Which types of cubic operator raise the lower bound

Example 1: methaneselenol, in 3-21G

Methaneselenol (CH₄Se, SMILES C[SeH]). Its nuclei are fixed at these points, in Å:
C 0.015 −1.537 0
Se −0.044 0.42 0
H3 0.522 −1.885 0.896
H4 −1.017 −1.878 0
H5 0.522 −1.885 −0.896
H6 1.391 0.597 0
We keep 14 electrons in 24 localized RHF/3-21G orbitals, and freeze 30 core electrons. Filled in Hartree–Fock: 1 = σ(C–Se), 2 = σ(C–H3), 3 = σ(C–H4), 4 = σ(C–H5), 5 = sp(Se), 6 = pz(Se), 7 = σ(Se–H6). Empty: 8 = σ*(C–Se), 9 = σ*(C–H3), 10 = σ*(C–H4), 11 = σ*(C–H5), 12 = σ*(Se–H6). Outer (empty, and beyond the valence shells): 13–16 = s, px, py, pz on C; 17–20 = s, px, py, pz on Se; 21 = s on H3; 22 = s on H4; 23 = s on H5; 24 = s on H6.

H is the Hamiltonian in these orbitals, defined by its integrals rounded to doubles, and E₀ is its lowest singlet energy, in this finite basis and not the continuum. Energies are in millihartree, measured from the Hartree–Fock energy, rounded to −2428.44195 hartree. Hartree–Fock means the solution that our iterations reach, which need not be the lowest. Bounds are proved, rounding errors included, and other numbers are only computed. The bounds are rounded outwards, and the windows between them come from the printed numbers, as do percentages. A solve can stop short of its optimum, usually by under 0.1 millihartree, so two solves of the same program can differ slightly.

A lower bound L comes from a semidefinite program that writes H − L as a sum of squares, plus terms that vanish at this electron number and spin. The P, Q and G conditions supply the squares O†O in which O is a sum of terms a_p a_q (P), of terms a†_p a†_q (Q), or of terms a†_p a_q and a constant (G). The T2′ condition supplies (C + u)†(C + u) + (C + v)(C + v)†, whose three-body parts cancel. Here C is a sum of cubic terms a†_p a_q a_r, and u and v are sums of single annihilators. We use the doublet part of T2′, in which C has spin ½ and is a sum of terms E_pq a_r, where E_pq = a†_p↑ a_q↑ + a†_p↓ a_q↓. The dual program minimizes the energy over one- and two-electron density matrices that give the vanishing terms a zero mean and no allowed square a negative one. No real state need have these relaxed density matrices. A square's mean is a quadratic form in its coefficients, so each condition says that this form's matrix has no negative eigenvalue. To write it, we normal-order the terms with respect to Hartree–Fock, and count distinct products of spin-orbital operators as orthonormal.

An upper bound comes from a trial state, for which we try two or more choices of orbitals and starting point, suggested by a rough solve with T2′, and keep the most promising. Apart from the bound, we compute the state's second-order perturbation correction, from a random sample of its terms if there are too many to sum.

A selected-CI trial state of about 1 million determinants in localized orbitals gives E₀ ≤ −171.7, and second-order perturbation theory would lower its energy by 0.52. P, Q and G give E₀ ≥ −220.9, so the window between the bounds is 49.2 wide.

The whole T2′ matrix has rows for 24³ = 13824 index triples pqr. It gives E₀ ≥ −173.3, a window of 1.6. We now build it up by type, with u and v ranging over all orbitals. We sort the orbitals into classes: n = 5, 6 (filled, on one atom); f = 1–4, 7 (other filled); e = 8–24 (empty). A pattern such as e†ne stands for the terms a†_p a_q a_r with p in e, one of q and r in n and the other in e, and ∗ is any orbital. Each round tries adding each of several patterns, and keeps the one that gains most. We stop after 11 rounds, or sooner if we have 94% of the whole matrix's gain or fewer than three candidates.

Before trying a change, we find the lowest and the fifth-lowest eigenvalue of the enlarged T2′ matrix at the present relaxed density matrices, in thousandths. A negative eigenvalue is a violation, and any above −0.05 is shown as 0.

We consider the patterns with at most one ∗. A round's candidates are those that hold under 45% of all triples and would add something, counting as one any that would add the same triples. If that makes 20 or more, we cut them down to those that would add at least 10% to our triples, or at least 2% of all triples. If there are more than twelve candidates, we make a quick estimate of the lowest eigenvalue with each, and try the seven with the lowest estimates, and four others at random.

Round 1. We try 11 of the 31 candidates.
pattern | new triples | lowest eigenvalue | fifth
n†ne | 136 | 0 | 0
n†ee | 578 | −2.0 | 0
f†ff | 125 | −1.9 | 0
f†f∗ | 1075 | −5.8 | −3.4
f†ee | 1445 | −14.3 | −2.1
f†e∗ | 2635 | −15.1 | −6.0
e†n∗ | 1564 | −2.5 | −0.9
e†ff | 425 | −8.0 | −1.2
e†f∗ | 3655 | −11.2 | −5.7
∗†ff | 600 | −8.1 | −2.0
∗†fe | 4080 | −6.2 | −5.7
Gains (here and below, from the unrounded bounds), largest first: e†f∗ 19.4, f†e∗ 12.4, f†ee 9.8, ∗†fe 9.7, ∗†ff 6.9, e†ff 6.3, f†f∗ 2.3, e†n∗ 1.8, n†ee 0.22, f†ff 0.05, n†ne 0.00.
We add e†f∗, which makes 3655 triples and gives E₀ ≥ −201.4, a window of 29.7.

Round 2, with e†f∗. We try 11 of the 15 candidates.
pattern | new triples | lowest eigenvalue | fifth
n†fe | 340 | −3.1 | −1.6
n†f∗ | 430 | −3.4 | −2.6
n†e∗ | 1054 | −7.2 | −3.5
f†fe | 850 | −5.2 | −2.9
f†f∗ | 1075 | −6.9 | −4.8
f†ee | 1445 | −8.3 | −3.6
f†e∗ | 2635 | −10.4 | −6.8
e†n∗ | 1224 | −8.2 | −3.1
e†ee | 4913 | −8.2 | −4.8
∗†ne | 1632 | −7.2 | −3.6
∗†fe | 1190 | −5.9 | −3.6
Gains, largest first: f†e∗ 11.9, e†n∗ 9.8, ∗†ne 8.8, f†f∗ 8.0, f†ee 7.9, n†e∗ 7.4, e†ee 7.2, ∗†fe 5.6, f†fe 4.4, n†f∗ 2.5, n†fe 1.3.
We add f†e∗, which makes 6290 triples and gives E₀ ≥ −189.5, a window of 17.8.

Round 3, with e†f∗ and f†e∗.
pattern | new triples | lowest eigenvalue | fifth
n†fe | 340 | −1.3 | −0.6
n†f∗ | 430 | −1.9 | −1.4
n†ee | 578 | −7.4 | −0.6
n†e∗ | 1054 | −7.7 | −3.2
e†ne | 1156 | −3.6 | −1.5
e†n∗ | 1224 | −4.9 | −2.2
e†ee | 4913 | −4.3 | −2.1
∗†ne | 1292 | −3.9 | −2.0
Gains, largest first: e†n∗ 8.5, n†e∗ 7.9, e†ee 6.7, n†ee 6.1, ∗†ne 5.9, e†ne 4.5, n†f∗ 1.7, n†fe 0.70.
We add e†n∗, which makes 7514 triples and gives E₀ ≥ −181.1, a window of 9.4.

Round 4, with e†f∗, f†e∗ and e†n∗. We try 11 of the 18 candidates.
pattern | new triples | lowest eigenvalue | fifth
n†nn | 8 | −1.8 | −0.4
n†nf | 40 | −1.0 | −0.3
n†n∗ | 184 | −2.3 | −1.0
n†fe | 340 | −0.6 | −0.2
n†ee | 578 | −2.8 | −0.7
n†e∗ | 1054 | −3.6 | −1.1
f†nf | 100 | −1.0 | −0.6
f†f∗ | 225 | −1.6 | −1.1
e†ee | 4913 | −2.4 | −1.1
∗†nn | 28 | −1.9 | −0.6
∗†ff | 175 | −2.0 | −1.0
Gains, largest first: n†e∗ 3.6, e†ee 3.5, f†f∗ 3.2, ∗†ff 2.7, n†ee 2.6, n†n∗ 2.0, ∗†nn 1.3, f†nf 0.95, n†nn 0.84, n†nf 0.56, n†fe 0.56.
We add n†e∗, which makes 8568 triples and gives E₀ ≥ −177.5, a window of 5.8.

Round 5, with e†f∗, f†e∗, e†n∗ and n†e∗. We try 11 of the 14 candidates.
pattern | new triples | lowest eigenvalue | fifth
n†nn | 8 | −0.4 | −0.1
n†ff | 50 | −0.7 | −0.2
n†f∗ | 90 | −1.0 | −0.4
f†nn | 20 | −0.2 | −0.1
f†n∗ | 120 | −1.0 | −0.5
f†ff | 125 | −1.4 | −0.7
f†f∗ | 225 | −1.9 | −1.1
e†ee | 4913 | −1.6 | −0.7
∗†nn | 28 | −0.5 | −0.2
∗†nf | 140 | −1.3 | −0.9
∗†ff | 175 | −1.6 | −1.0
Gains, largest first: e†ee 3.1, f†f∗ 2.5, ∗†ff 2.0, f†ff 1.9, ∗†nf 0.88, f†n∗ 0.77, n†f∗ 0.52, ∗†nn 0.40, n†nn 0.25, n†ff 0.17, f†nn 0.17.
We add e†ee, which makes 13481 triples and gives E₀ ≥ −174.4, a window of 2.7.

So 98% of the triples gain 46.5 of the possible 47.6, or 98%.

Example 2: selenoformaldehyde with its C–H3 and C–H4 bonds stretched to 2.75 Å, in 6-31G

The definitions and methods carry over from above, with every symbol now referring to this example.

Selenoformaldehyde (CH₂Se, SMILES C=[Se]), with its C–H3 and C–H4 bonds stretched from 1.08 to 2.75 Å. Its nuclei are fixed at these points, in Å:
C 0 0 1.338
Se 0 0 −0.4
H3 0 −2.333 2.795
H4 0 2.333 2.795
We keep 12 electrons in 25 localized RHF/6-31G orbitals, and freeze 30 core electrons. Filled in Hartree–Fock: 1 = sp(C), 2 = σ(C–Se), 3 = πx(C–Se), 4 = πy(C–Se), 5 = s(Se), 6 = s(H3) − s(H4). Empty: 7 = σ*(C–Se), 8 = πx*(C–Se), 9 = πy*(C–Se), 10 = s(H3) + s(H4). Outer (empty, and beyond the valence shells): 11–14 = s, px, py, pz on C; 15–23 = s, px, py, pz, dxy, dyz, dz², dxz, dx²−y² on Se; 24 = s on H3; 25 = s on H4.

Energies are in millihartree, measured from the Hartree–Fock energy, rounded to −2437.99866 hartree.

A selected-CI trial state of about 1 million determinants in natural orbitals gives E₀ ≤ −387.6, and second-order perturbation theory would lower its energy by 0.23. P, Q and G give E₀ ≥ −439.6, so the window between the bounds is 52.0 wide.

The whole T2′ matrix has rows for 25³ = 15625 index triples pqr. It gives E₀ ≥ −390.7, a window of 3.1. We now build it up by type, with u and v ranging over all orbitals. We sort the orbitals into classes: c = 6, 10 (most correlated, with an occupation in the trial state more than 0.3 from Hartree–Fock's); f = 1–5 (other filled); e = 7–9, 11–25 (other empty). A pattern such as e†ce stands for the terms a†_p a_q a_r with p in e, one of q and r in c and the other in e, and ∗ is any orbital.

We consider the patterns with at most one ∗.

Round 1. We try 11 of the 31 candidates.
pattern | new triples | lowest eigenvalue | fifth
c†fe | 360 | −3.1 | 0
c†ee | 648 | 0 | 0
c†e∗ | 1152 | −15.8 | −1.1
f†cf | 100 | −2.1 | 0
f†f∗ | 1125 | −20.5 | −13.3
f†ee | 1620 | −17.6 | 0
f†e∗ | 2880 | −24.7 | −13.7
e†cc | 72 | 0 | 0
e†f∗ | 4050 | −15.1 | −6.7
∗†ff | 625 | −15.5 | −4.0
∗†fe | 4500 | −17.1 | −12.2
Gains (here and below, from the unrounded bounds), largest first: f†e∗ 13.7, e†f∗ 11.8, ∗†fe 9.4, f†ee 5.4, ∗†ff 5.4, f†f∗ 3.6, c†e∗ 0.17, f†cf 0.02, c†fe 0.01, c†ee 0.00, e†cc 0.00.
We add f†e∗, which makes 2880 triples and gives E₀ ≥ −425.9, a window of 38.3.

Round 2, with f†e∗. We try 11 of the 15 candidates.
pattern | new triples | lowest eigenvalue | fifth
c†fe | 360 | −10.9 | −3.9
c†f∗ | 450 | −15.3 | −10.0
c†ee | 648 | −6.6 | −0.2
c†e∗ | 1152 | −25.4 | −10.4
e†ff | 450 | −13.0 | −7.2
e†f∗ | 4050 | −18.0 | −13.8
e†ee | 5832 | −8.8 | −4.0
∗†cf | 500 | −24.2 | −14.4
∗†ce | 1440 | −22.2 | −4.3
∗†ff | 625 | −20.0 | −11.9
∗†fe | 3600 | −17.3 | −9.1
Gains, largest first: e†f∗ 17.1, ∗†fe 10.1, ∗†ff 9.7, e†ee 6.5, c†e∗ 4.9, e†ff 4.8, ∗†cf 3.7, c†f∗ 3.2, ∗†ce 2.2, c†fe 1.6, c†ee 1.3.
We add e†f∗, which makes 6930 triples and gives E₀ ≥ −408.9, a window of 21.3.

Round 3, with f†e∗ and e†f∗.
pattern | new triples | lowest eigenvalue | fifth
c†fe | 360 | −7.2 | −4.5
c†f∗ | 450 | −16.8 | −7.5
c†ee | 648 | −1.6 | −0.2
c†e∗ | 1152 | −15.4 | −8.8
e†ce | 1296 | −11.1 | −2.5
e†c∗ | 1368 | −12.2 | −4.0
e†ee | 5832 | −6.3 | −3.5
∗†ce | 1440 | −18.9 | −3.3
Gains, largest first: e†ee 5.6, c†f∗ 5.0, c†e∗ 4.8, ∗†ce 3.9, e†c∗ 2.6, e†ce 2.3, c†fe 2.2, c†ee 0.65.
We add e†ee, which makes 12762 triples and gives E₀ ≥ −403.2, a window of 15.6.

Round 4, with f†e∗, e†f∗ and e†ee.
pattern | new triples | lowest eigenvalue | fifth
c†fe | 360 | −5.8 | −3.1
c†f∗ | 450 | −11.0 | −6.8
c†ee | 648 | −0.5 | −0.2
c†e∗ | 1152 | −11.4 | −5.9
e†ce | 1296 | −10.9 | −2.2
e†c∗ | 1368 | −13.1 | −3.9
∗†ce | 1440 | −16.2 | −3.2
Gains, largest first: c†f∗ 4.7, c†e∗ 4.0, ∗†ce 3.7, e†c∗ 3.2, e†ce 2.8, c†fe 2.4, c†ee 0.59.
We add c†f∗, which makes 13212 triples and gives E₀ ≥ −398.5, a window of 10.9.

Round 5, with f†e∗, e†f∗, e†ee and c†f∗. We try 11 of the 15 candidates.
pattern | new triples | lowest eigenvalue | fifth
c†cc | 8 | −7.4 | −0.8
c†ce | 144 | −3.4 | −1.9
c†c∗ | 152 | −10.2 | −3.9
c†e∗ | 792 | −5.6 | −2.4
f†cf | 100 | −6.7 | −1.8
f†c∗ | 120 | −8.8 | −4.4
f†f∗ | 225 | −9.1 | −3.7
e†cc | 72 | −2.0 | −0.5
e†c∗ | 1368 | −6.8 | −3.3
∗†cc | 100 | −11.5 | −4.8
∗†ce | 1440 | −7.6 | −3.2
Gains, largest first: f†f∗ 4.7, ∗†ce 2.7, e†c∗ 2.5, f†c∗ 1.9, c†c∗ 1.7, f†cf 1.6, ∗†cc 1.6, c†e∗ 1.4, c†cc 0.88, c†ce 0.66, e†cc 0.39.
We add f†f∗, which makes 13437 triples and gives E₀ ≥ −393.7, a window of 6.1.

Round 6, with f†e∗, e†f∗, e†ee, c†f∗ and f†f∗.
pattern | new triples | lowest eigenvalue | fifth
c†cc | 8 | −3.2 | −0.4
c†ce | 144 | −2.0 | −1.0
c†c∗ | 152 | −6.8 | −2.6
c†ee | 648 | −0.6 | −0.2
c†e∗ | 792 | −2.7 | −1.3
f†cc | 20 | −3.8 | −1.4
e†cc | 72 | −2.1 | −0.8
e†ce | 1296 | −2.9 | −1.3
e†c∗ | 1368 | −4.9 | −2.7
∗†cc | 100 | −6.4 | −3.1
∗†ce | 1440 | −3.9 | −3.2
Gains, largest first: ∗†ce 2.1, e†c∗ 2.0, e†ce 1.8, c†c∗ 1.1, ∗†cc 1.1, c†e∗ 0.82, c†cc 0.54, e†cc 0.40, c†ce 0.39, c†ee 0.38, f†cc 0.13.
We add ∗†ce, which makes 14877 triples and gives E₀ ≥ −391.6, a window of 4.0.

So 95% of the triples gain 48.0 of the possible 48.9, or 98%.

Example 3: dibromomethane, in 3-21G

The definitions and methods carry over from above, with every symbol now referring to this example.

Dibromomethane (CH₂Br₂, SMILES BrCBr, with its heavy atoms numbered from the left). Its nuclei are fixed at these points, in Å:
Br1 1.611 0 −0.126
C 0 0 0.954
Br3 −1.611 0 −0.126
H4 0 −0.901 1.563
H5 0 0.901 1.563
We keep 20 electrons in 28 localized RHF/3-21G orbitals, and freeze 58 core electrons. Filled in Hartree–Fock: 1 = s(Br1), 2 = p(Br1), 3 = py(Br1), 4 = σ(Br1–C), 5 = σ(C–Br3), 6 = σ(C–H4), 7 = σ(C–H5), 8 = s(Br3), 9 = p(Br3), 10 = py(Br3). Empty: 11 = σ*(Br1–C), 12 = σ*(C–Br3), 13 = σ*(C–H4), 14 = σ*(C–H5). Outer (empty, and beyond the valence shells): 15–18 = s, px, py, pz on Br1; 19–22 = s, px, py, pz on C; 23–26 = s, px, py, pz on Br3; 27 = s on H4; 28 = s on H5.

Energies are in millihartree, measured from the Hartree–Fock energy, rounded to −5158.90107 hartree.

A selected-CI trial state of about 2 million determinants in localized orbitals gives E₀ ≤ −190.3, and second-order perturbation theory would lower its energy by 1.1. P, Q and G give E₀ ≥ −253.3, so the window between the bounds is 63.0 wide.

The whole T2′ matrix has rows for 28³ = 21952 index triples pqr. It gives E₀ ≥ −192.7, a window of 2.4. We now build it up by type, with u and v ranging over all orbitals. We sort the orbitals into classes: c = 4, 5, 11, 12 (most correlated, with an occupation in the trial state more than 0.04 from Hartree–Fock's); f = 1–3, 6–10 (other filled); e = 13–28 (other empty). A pattern such as e†ce stands for the terms a†_p a_q a_r with p in e, one of q and r in c and the other in e, and ∗ is any orbital. Each round tries adding each of several patterns, and keeps the one that gains most per new triple.

We consider the patterns with at most one ∗. If there are more than twelve candidates, we make a quick estimate of the lowest eigenvalue with each, and try the seven with the lowest ratio of that to (new triples)^0.6, and four others at random.

Round 1. We try 11 of the 32 candidates.
pattern | new triples | lowest eigenvalue | fifth
c†cc | 64 | −1.2 | 0
c†c∗ | 832 | −6.1 | −4.7
c†f∗ | 1536 | −3.5 | −2.4
c†e∗ | 2560 | −4.8 | −2.6
f†cf | 512 | −2.3 | −0.2
f†c∗ | 1664 | −5.5 | −2.7
f†f∗ | 3072 | −3.9 | −2.8
e†ee | 4096 | −1.8 | −1.1
∗†cc | 448 | −4.6 | −2.8
∗†cf | 1792 | −4.2 | −3.0
∗†ff | 1792 | −3.1 | −1.6
Gains (here and below, from the unrounded bounds), largest first: f†f∗ 1.5, ∗†ff 1.3, c†c∗ 1.2, ∗†cf 1.2, c†f∗ 0.84, c†e∗ 0.82, f†c∗ 0.77, ∗†cc 0.55, e†ee 0.30, f†cf 0.04, c†cc 0.01.
We add c†c∗, which makes 832 triples and gives E₀ ≥ −252.1, a window of 61.8.

Round 2, with c†c∗. We try 11 of the 28 candidates.
pattern | new triples | lowest eigenvalue | fifth
c†ff | 256 | −6.6 | −2.1
f†cc | 128 | −4.0 | −1.7
f†ce | 1024 | −7.3 | −2.0
f†c∗ | 1664 | −14.1 | −5.3
f†ff | 512 | −5.5 | −2.5
e†c∗ | 3328 | −10.2 | −5.3
e†f∗ | 6144 | −11.5 | −6.9
∗†cc | 384 | −5.3 | −2.8
∗†cf | 1536 | −10.0 | −4.3
∗†ce | 3072 | −9.0 | −3.9
∗†fe | 7168 | −8.0 | −6.1
Gains, largest first: e†f∗ 24.5, ∗†fe 16.7, e†c∗ 9.0, f†c∗ 7.1, ∗†ce 6.1, ∗†cf 4.6, f†ce 2.6, f†ff 2.6, c†ff 1.6, ∗†cc 1.4, f†cc 0.71.
We add c†ff, which makes 1088 triples and gives E₀ ≥ −250.5, a window of 60.2.

Round 3, with c†c∗ and c†ff. We try 11 of the 26 candidates.
pattern | new triples | lowest eigenvalue | fifth
f†cc | 128 | −2.0 | −1.0
f†ce | 1024 | −6.5 | −1.4
f†c∗ | 1664 | −12.3 | −4.4
f†ff | 512 | −5.4 | −2.7
e†cf | 1024 | −6.8 | −1.8
e†ff | 1024 | −7.1 | −4.3
e†f∗ | 6144 | −12.8 | −6.9
∗†cc | 384 | −3.3 | −2.1
∗†cf | 1536 | −10.0 | −4.5
∗†ce | 3072 | −8.2 | −4.0
∗†ee | 7168 | −11.8 | −5.9
Gains, largest first: e†f∗ 32.1, ∗†ee 16.7, e†ff 9.8, ∗†ce 7.2, f†c∗ 7.0, ∗†cf 6.0, e†cf 3.5, f†ce 2.9, f†ff 2.8, ∗†cc 1.4, f†cc 0.54.
We add e†ff, which makes 2112 triples and gives E₀ ≥ −240.7, a window of 50.4.

Round 4, with c†c∗, c†ff and e†ff. We try 11 of the 23 candidates.
pattern | new triples | lowest eigenvalue | fifth
c†e∗ | 2048 | −5.1 | −3.1
f†cf | 512 | −4.2 | −2.5
f†ce | 1024 | −3.4 | −0.8
f†c∗ | 1664 | −8.6 | −4.3
f†ff | 512 | −4.4 | −2.1
f†f∗ | 3072 | −7.2 | −5.4
f†ee | 2048 | −5.8 | −1.5
e†cc | 256 | −2.0 | −0.7
e†cf | 1024 | −6.2 | −3.3
∗†cc | 384 | −2.7 | −1.4
∗†cf | 1536 | −8.2 | −4.2
Gains, largest first: ∗†cf 16.3, e†cf 14.3, f†f∗ 9.9, f†c∗ 7.1, c†e∗ 5.3, f†ee 4.2, f†ce 2.8, f†ff 2.5, ∗†cc 2.4, f†cf 2.1, e†cc 1.7.
We add e†cf, which makes 3136 triples and gives E₀ ≥ −226.4, a window of 36.1.

Round 5, with c†c∗, c†ff, e†ff and e†cf. We try 11 of the 19 candidates.
pattern | new triples | lowest eigenvalue | fifth
c†ee | 1024 | −3.5 | −0.5
f†cf | 512 | −3.7 | −2.3
f†c∗ | 1664 | −6.5 | −3.4
f†ff | 512 | −4.2 | −2.3
f†fe | 2048 | −4.9 | −2.7
f†f∗ | 3072 | −7.1 | −5.3
f†ee | 2048 | −4.0 | −1.3
e†ce | 2048 | −2.3 | −1.8
e†c∗ | 2304 | −4.2 | −3.0
e†fe | 4096 | −4.4 | −3.0
∗†cc | 384 | −3.5 | −2.0
Gains, largest first: f†f∗ 9.1, e†c∗ 9.1, e†fe 8.0, ∗†cc 6.7, f†c∗ 5.6, f†fe 4.8, e†ce 3.2, f†ff 3.0, f†ee 2.7, c†ee 2.0, f†cf 2.0.
We add ∗†cc, which makes 3520 triples and gives E₀ ≥ −219.8, a window of 29.5.

Round 6, with c†c∗, c†ff, e†ff, e†cf and ∗†cc. We try 11 of the 17 candidates.
pattern | new triples | lowest eigenvalue | fifth
c†ee | 1024 | −0.8 | −0.3
f†cf | 512 | −3.2 | −2.4
f†c∗ | 1536 | −5.2 | −3.0
f†ff | 512 | −4.0 | −2.1
f†fe | 2048 | −5.3 | −2.9
f†f∗ | 3072 | −6.7 | −5.3
f†ee | 2048 | −4.9 | −1.5
f†e∗ | 5120 | −8.7 | −5.5
e†fe | 4096 | −5.2 | −3.3
∗†ce | 3072 | −4.1 | −2.6
∗†ee | 7168 | −6.7 | −3.7
Gains, largest first: f†e∗ 14.3, ∗†ee 10.3, f†f∗ 9.7, e†fe 9.7, ∗†ce 6.1, f†fe 5.4, f†ee 4.5, f†c∗ 4.4, f†ff 3.1, f†cf 2.1, c†ee 0.75.
We add f†ff, which makes 4032 triples and gives E₀ ≥ −216.7, a window of 26.4.

Round 7, with c†c∗, c†ff, e†ff, e†cf, ∗†cc and f†ff. We try 11 of the 16 candidates.
pattern | new triples | lowest eigenvalue | fifth
c†ee | 1024 | −1.1 | −0.3
f†cf | 512 | −2.7 | −1.4
f†ce | 1024 | −2.3 | −0.5
f†c∗ | 1536 | −4.2 | −2.1
f†fe | 2048 | −2.7 | −1.8
f†f∗ | 2560 | −4.1 | −2.7
f†ee | 2048 | −5.0 | −1.4
f†e∗ | 5120 | −6.1 | −3.1
e†fe | 4096 | −4.4 | −3.3
e†ee | 4096 | −3.1 | −2.1
∗†ee | 7168 | −7.3 | −3.0
Gains, largest first: f†e∗ 12.3, e†fe 9.9, ∗†ee 9.5, f†f∗ 6.6, f†ee 4.7, f†fe 4.6, f†c∗ 4.5, e†ee 3.5, f†ce 2.6, f†cf 2.0, c†ee 1.4.
We add f†cf, which makes 4544 triples and gives E₀ ≥ −214.7, a window of 24.4.

Round 8, with c†c∗, c†ff, e†ff, e†cf, ∗†cc, f†ff and f†cf. We try 11 of the 13 candidates.
pattern | new triples | lowest eigenvalue | fifth
c†fe | 1024 | −1.4 | −0.9
c†e∗ | 2048 | −1.7 | −1.2
f†ce | 1024 | −2.2 | −0.5
f†fe | 2048 | −2.7 | −1.8
f†ee | 2048 | −5.0 | −1.3
f†e∗ | 5120 | −5.9 | −2.9
e†ce | 2048 | −2.8 | −2.2
e†fe | 4096 | −4.6 | −3.3
e†ee | 4096 | −3.1 | −2.0
∗†ce | 3072 | −3.7 | −2.7
∗†ee | 7168 | −7.2 | −3.0
Gains, largest first: f†e∗ 11.6, e†fe 10.2, ∗†ee 9.2, ∗†ce 8.8, e†ce 5.9, f†fe 4.7, f†ee 4.6, e†ee 3.7, c†e∗ 3.5, f†ce 2.5, c†fe 2.4.
We add e†ce, which makes 6592 triples and gives E₀ ≥ −208.7, a window of 18.4.

Round 9, with c†c∗, c†ff, e†ff, e†cf, ∗†cc, f†ff, f†cf and e†ce.
pattern | new triples | lowest eigenvalue | fifth
c†fe | 1024 | −0.7 | −0.5
c†ee | 1024 | −0.6 | −0.2
c†e∗ | 2048 | −1.0 | −0.7
f†ce | 1024 | −1.5 | −0.5
f†fe | 2048 | −2.4 | −1.4
f†ee | 2048 | −3.3 | −0.8
f†e∗ | 5120 | −4.2 | −2.5
e†fe | 4096 | −3.5 | −2.4
e†ee | 4096 | −2.4 | −1.4
∗†fe | 7168 | −4.3 | −2.9
∗†ee | 7168 | −5.4 | −2.0
Gains, largest first: ∗†fe 11.6, f†e∗ 9.5, e†fe 8.3, ∗†ee 7.1, f†fe 3.9, e†ee 3.3, f†ee 3.0, f†ce 2.8, c†e∗ 2.3, c†fe 1.7, c†ee 0.77.
We add f†ce, which makes 7616 triples and gives E₀ ≥ −205.9, a window of 15.6.

Round 10, with c†c∗, c†ff, e†ff, e†cf, ∗†cc, f†ff, f†cf, e†ce and f†ce.
pattern | new triples | lowest eigenvalue | fifth
c†fe | 1024 | −0.5 | −0.4
c†ee | 1024 | −0.8 | −0.2
c†e∗ | 2048 | −1.1 | −0.5
f†fe | 2048 | −2.1 | −1.1
f†ee | 2048 | −3.2 | −1.0
f†e∗ | 4096 | −3.3 | −1.4
e†fe | 4096 | −3.3 | −2.4
e†ee | 4096 | −2.1 | −1.4
∗†fe | 7168 | −3.8 | −2.7
∗†ee | 7168 | −5.3 | −2.1
Gains, largest first: ∗†fe 10.8, e†fe 8.7, ∗†ee 8.6, f†e∗ 6.6, f†ee 4.0, f†fe 3.3, e†ee 3.0, c†e∗ 1.9, c†fe 1.1, c†ee 0.92.
We add e†fe, which makes 11712 triples and gives E₀ ≥ −197.3, a window of 7.0.

Round 11, with c†c∗, c†ff, e†ff, e†cf, ∗†cc, f†ff, f†cf, e†ce, f†ce and e†fe.
pattern | new triples | lowest eigenvalue | fifth
c†fe | 1024 | −0.4 | −0.1
c†ee | 1024 | −0.6 | −0.1
c†e∗ | 2048 | −0.8 | −0.2
f†fe | 2048 | −0.8 | −0.3
f†ee | 2048 | −2.2 | −0.5
f†e∗ | 4096 | −2.2 | −0.7
e†ee | 4096 | −1.2 | −0.8
∗†fe | 3072 | −0.8 | −0.4
∗†ee | 7168 | −2.8 | −1.2
Gains, largest first: ∗†ee 3.7, f†e∗ 2.8, f†ee 2.2, ∗†fe 2.1, f†fe 1.5, c†e∗ 1.4, e†ee 1.2, c†fe 0.80, c†ee 0.72.
We add f†ee, which makes 13760 triples and gives E₀ ≥ −195.0, a window of 4.7.

So 63% of the triples gain 58.3 of the possible 60.6, or 96%.